Weighted clusters for a compass-type model on the bond-decorated fluorite net, K = (1, 1)

Spins 1/2 with Pauli matrices σ = (X, Y, Z) sit on the infinite fluorite net with an extra site on every bond. Its 3D cell has eleven sites (A, B1, B2, C1 to C8), and C5(0,0,1) is C5 shifted by (0,0,1) cells. Each cell's 16 bonds form two symmetry classes:
class 1, K₁ = 1: x-bonds A–C1, A–C3, A–C6, A–C7; y-bonds A–C2, A–C4, A–C5, A–C8 (making eight-arm stars)
class 2, K₂ = 1: x-bonds B1–C4, B1–C5(0,0,1), B2–C2(−1,1,0), B2–C8; y-bonds B1–C3(0,−1,0), B1–C6(−1,0,0), B2–C1(−1,0,0), B2–C7(−1,0,−1) (making four-arm stars)
H = Σ K σᵞᵢσᵞⱼ counts each bond once. Here γ is the bond's own axis. Bound the ground-state energy per site, e.

Bounds are rounded outwards (lower ones down, upper ones up). Gaps and percentages come from the printed numbers.

Let k₁, k₂ be the means of ⟨σᵞσᵞ⟩ over each class. Then e = (8/11)k₁ + (8/11)k₂. A symmetry that permutes the bonds' axes permutes X, Y and Z with them, by a rotation that includes time reversal if the permutation is odd. A site's half of its bonds splits by axis into anticommuting sums, with norms (2, 2) at A, (1, 1) at B1 and (0.5, 0.5) at C1. Their squares add, so e ≥ −(1/11)√(2² + 2²) − (2/11)√(1² + 1²) − (8/11)√(0.5² + 0.5²) ≥ −1.0286.

Any state bounds e from above. These repeat a unit along the given cell vectors, perhaps with commuting or disjoint gates on top, so that interval arithmetic can evaluate them on the infinite lattice.
optimized unit | repeated by | e ≤
eleven unentangled spins | (1,0,0) (0,1,0) (0,0,1) | −0.7272
eleven spins with 16 commuting gates exp(−iθSᶻSᶻ), one a bond, in local axes | (1,0,0) (0,1,0) (0,0,1) | −0.8270
one 11-site cluster | (1,0,0) (0,1,0) (0,0,1) | −0.8217
one 11-site cluster joined by two 4-site gates | (1,0,0) (0,1,0) (0,0,1) | −0.8356

For Anderson's cluster bound, spread one cell's total couplings, 8 for k₁ and 8 for k₂, over the matching terms in a cluster, to make an operator W. Averaged over its symmetry copies, ⟨W⟩ = 11e in the ground state, so e ≥ λ/11 for its lowest eigenvalue λ. The weights can be tuned, and other terms added with weights that cancel over equivalent places, since neither changes that average. These are six of 50 clusters tried with tuned weights, each the best trade-off of bound and simplicity in its size range, except IV, picked as a weaker contrast:
I, C1 with its two neighbours and two further sites: C1, A, B2(1,0,0), C5, C7
II, a class-2 bond with its four neighbours and one further site: B1, C4, C5(0,0,1), A, C1, C3(0,−1,0), C6(−1,0,0)
III, a class-2 bond with its four neighbours and two further sites: B1, C4, C5(0,0,1), A, C5, C3(0,−1,0), C6(−1,0,0), C1
IV, B1 with its four neighbours and four further sites: B1, C4, C3(0,−1,0), C5(0,0,1), C6(−1,0,0), A, A(−1,0,0), A(0,−1,0), A(0,0,1)
V, B1 with its four neighbours and six further sites: B1, C4, C5(0,0,1), C3(0,−1,0), C6(−1,0,0), A, A(0,0,1), A(−1,0,0), A(0,−1,0), C2(−1,0,0), C8(0,−1,0)
VI, B1 with its four neighbours and eight further sites: B1, C4, C5(0,0,1), C3(0,−1,0), C6(−1,0,0), A, A(0,0,1), A(−1,0,0), A(0,−1,0), C1(−1,0,0), C1(0,−1,0), C2(−1,0,0), C8(0,−1,0)

The table has certified lower bounds on e, with the number of free weights in brackets. The gap is from a row's best bound to the best trial state's energy, relative to that energy's magnitude, 0.8356.
cluster | sites | bonds by class | equal weights | tuned weights | added pair terms | added four-site terms | gap | seconds
I | 5 | 3+1 | −1.1035 | −1.0216 (2) | −1.0216 (8) | none free | 22% | <0.1
II | 7 | 2+4 | −1.0021 | −0.9697 (3) | −0.9506 (17) | −0.9486 (60) | 14% | 0.6
III | 8 | 3+4 | −0.9869 | −0.9503 (4) | −0.9275 (21) | not run | 11% | 0.5
IV | 9 | 4+4 | −0.9732 | none free | −0.9732 (1) | none free | 16% | 0.3
V | 11 | 6+4 | −0.9745 | −0.9383 (3) | −0.9255 (35) | not run | 11% | 2
VI | 13 | 8+4 | −0.9319 | −0.9159 (6) | −0.9111 (73) | not run | 9.0% | 61
On VI, tuned weights close 17% of the gap from −0.9319 and added pair terms 5.0%. The 8 sites of III beat the 9 of IV by 0.0457.

Number the sites of VI from 1 to 13. Each row's terms share its weight evenly.
for | terms | equal weight | mean in a ground state of that W | tuned weight
k₁ | 2–6 | 1 | −0.767 | 0.6
k₁ | 3–7 | 1 | −0.767 | 0.6
k₁ | 4–9, 5–8 | 2 | −0.546 | 3.5
k₁ | 8–10, 9–11 | 2 | −0.791 | 1
k₁ | 8–12, 9–13 | 2 | −0.580 | 2.3
k₂ | 1–2 | 2 | −0.549 | 1.8
k₂ | 1–3 | 2 | −0.549 | 1.8
k₂ | 1–4, 1–5 | 4 | −0.671 | 4.4
Equal weights let k₁ be −0.791 on 8–10 but −0.546 on the equivalent 4–9. Tuning gives these two terms the weights 0.50 and 1.8, and both means become −0.650 in a mixture of the tuned W's lowest states. With these rounded weights, interval Cholesky factorization proves W ≥ −10.0759, so e ≥ −0.9160. The table's −0.9159 comes from a separate certificate, with the weights tuned to seven decimals.

That optimum still tells apart operators that the lattice makes equivalent. Added terms equalize the set below, the best of up to four tried, using two of the 67 further free weights.
added terms | mean beforehand | weight
X₂X₃ | 0.648 | 0.6
Y₄Y₅ | 0.552 | −0.2
X₁₂X₁₃ | −0.046 | −0.4
The eight earlier weights are now 0.3, 0.3, 3.7, 0.8, 2.9, 1.9, 1.8, 4.3. With this rounding, W ≥ −10.0243, so e ≥ −0.9113, a gain of 0.0047. The table's −0.9111 comes from a separate certificate, with all 73 free weights tuned to seven decimals.

The best lower bound is the table's entry for VI with added pair terms, whose certificate isn't printed. So −0.9111 ≤ e ≤ −0.8356, which is 0.1084 to 0.1839 below the unentangled state's −0.7272. Diagonalizing 11 sites with periods (1,0,0) (0,1,0) (0,0,1) gives an uncertified −0.8546.
uncertified mean | optimum of cluster VI | best trial state | difference × coefficient in e
k₁ | −0.6500 | −0.5490 | 0.0735
k₂ | −0.6027 | −0.5999 | 0.0020
The last column adds up to 0.0755, which is cluster VI's gap.

Retuning cluster V, without added terms, at other values of K₂ gives these bounds, beside its uncertified means:
K₂ | e ≥ | k₁ | k₂
0.25 | −0.6171 | −0.70 | −0.57
0.5 | −0.7225 | −0.70 | −0.59
0.75 | −0.8297 | −0.70 | −0.59
1.25 | −1.0478 | −0.68 | −0.61
1.5 | −1.1583 | −0.68 | −0.61
2 | −1.3813 | −0.66 | −0.62
Used as a trial state at another K₂, the original ground state has energy e + ((8/11)k₂)(K₂ − 1), which can't be below that row's bound. Since e ≤ −0.8356, K₂ = 2 gives k₂ ≥ (−1.3813 + 0.8356)/(8/11) ≥ −0.751 and K₂ = 0.25 gives k₂ ≤ (−0.6171 + 0.8356)/(−6/11) ≤ −0.400.